The saturation field of a spin-(½, 1) Heisenberg strip with two sites, two triangles and four squares per cell

Each cell n ∈ ℤ has spins aₙ and bₙ of lengths ½ and 1 (ħ = 1), and

H = H₀ − h Sᶻ_total, with H₀ = Σₙ [−aₙ·bₙ − bₙ·aₙ₊₂ − aₙ·aₙ₊₁ + 1.5 aₙ·aₙ₊₂ − bₙ·bₙ₊₁].

Bracket h_sat, the least h at which the polarized state is a ground state.

Bounds, and their ratios to the one-magnon threshold h₁, are rounded outwards (lower ones down, upper ones up), but values after ≈ are rounded to the nearest. Those ratios and the excesses come from the printed numbers.

The polarized state has ⟨H₀⟩ = −2 × 1/2 − 1/4 + 1.5 × 1/4 − 1 = −1.875 per cell. A magnon (one spin lowered by a step) of momentum k costs an eigenvalue of h + T, where the Hermitian matrix T has

T_aa = 1.5 − cos k + 1.5 cos 2k, T_bb = 3 − 2 cos k, T_ab = −0.5√2 (1 + e^(−2ik)).

With u = cos k, det(h + T) = h² + 3u²h − 3uh + 3h − 6u³ + 9u² − 3u. This is h(h + 3) at k = 0 and (h + 3)(h + 6) at k = π. Over all k, the largest root in h occurs at k ≈ 0.426π. Below it a magnon lowers the energy, so h_sat ≥ h₁ ≈ 0.11121.

For each spin let ν = s − Sᶻ and β = S⁺/√(2s). Then, summing the quadratic form over sites, H = const + β†(h + T)β + V, with

V = Σₙ [−ν(aₙ)ν(bₙ) − ν(bₙ)ν(aₙ₊₂) − ν(aₙ)ν(aₙ₊₁) + 1.5 ν(aₙ)ν(aₙ₊₂) − ν(bₙ)ν(bₙ₊₁) + (h + 3) ν(bₙ)(ν(bₙ) − 1)/2].

Magnons attract through ν(aₙ)ν(bₙ), ν(bₙ)ν(aₙ₊₂), ν(aₙ)ν(aₙ₊₁) and ν(bₙ)ν(bₙ₊₁), so h₁ might not suffice.

N magnons that change H₀ by E prove h_sat ≥ −E/N. A site named twice is lowered twice. On Bloch sums of the magnon pairs a₁a₂, a₁b₂, a₁a₄ and a₁a₆ with momentum π, H₀ changes by [[0.5, −0.5√2, 1.5, 0], [−0.5√2, 4.5, −0.5√2, 0], [1.5, −0.5√2, 3, 1.5], [0, 0, 1.5, 3]], with lowest level at most −0.3579, so h_sat ≥ 0.1789, above h₁. Each row below limits the span from the first magnon to the last, in sites ordered a₁, b₁, a₂, …, which cramps the larger N.

N | greatest span | states | momentum | mean span | h_sat ≥ | above h₁?
2 | 48 | 97 | π | 3.8 | 0.2231 | yes
3 | 24 | 600 | π | 9.4 | 0.1388 | yes
4 | 12 | 644 | π | 7.1 | 0.0153 | no
5 | 8 | 404 | 0 | 5.4 | −0.1360 | no
6 | 6 | 144 | π | 4.7 | −0.3360 | no

The two magnons favour a₁a₂ (68%), a₁a₄ (21%) and a₁a₆ (6.5%), with the rest spread over other configurations.

From above, H is the sum of the translates of

K = −(1/2) (a₁·b₁ + a₂·b₂ + a₁·a₂ + a₂·a₃) − b₁·a₃ + (3/2) a₁·a₃ − b₁·b₂ − h[(1/3) (aᶻ₁ + aᶻ₂ + aᶻ₃) + (1/2) (bᶻ₁ + bᶻ₂)],

whose polarized state lies below all its states with 1, 2, 3 and 4 magnons beyond h ≈ 1.65201, 0.695, 0.438 and 0.320 respectively (no larger number needs more than the highest of these), so h_sat ≤ 1.653. Longer runs of sites, and added terms that cancel between translates, give these upper bounds:

best cluster tried of each length | equal shares | best terms added | excess over 0.2231 | time
a₁…a₃ | 1.653 | 0.50001 | 124% | 0.09 s
a₁…b₃ | 1.800 | 0.50001 | 124% | 0.2 s
a₁…a₄ | 0.746 | 0.50001 | 124% | 0.5 s

So 0.2231 ≤ h_sat ≤ 0.50001, which is 2.0 to 4.5 times h₁. The lower bound comes from the row with N = 2 and greatest span 48, and the upper from the row a₁…a₃, by separate certificates that are not printed.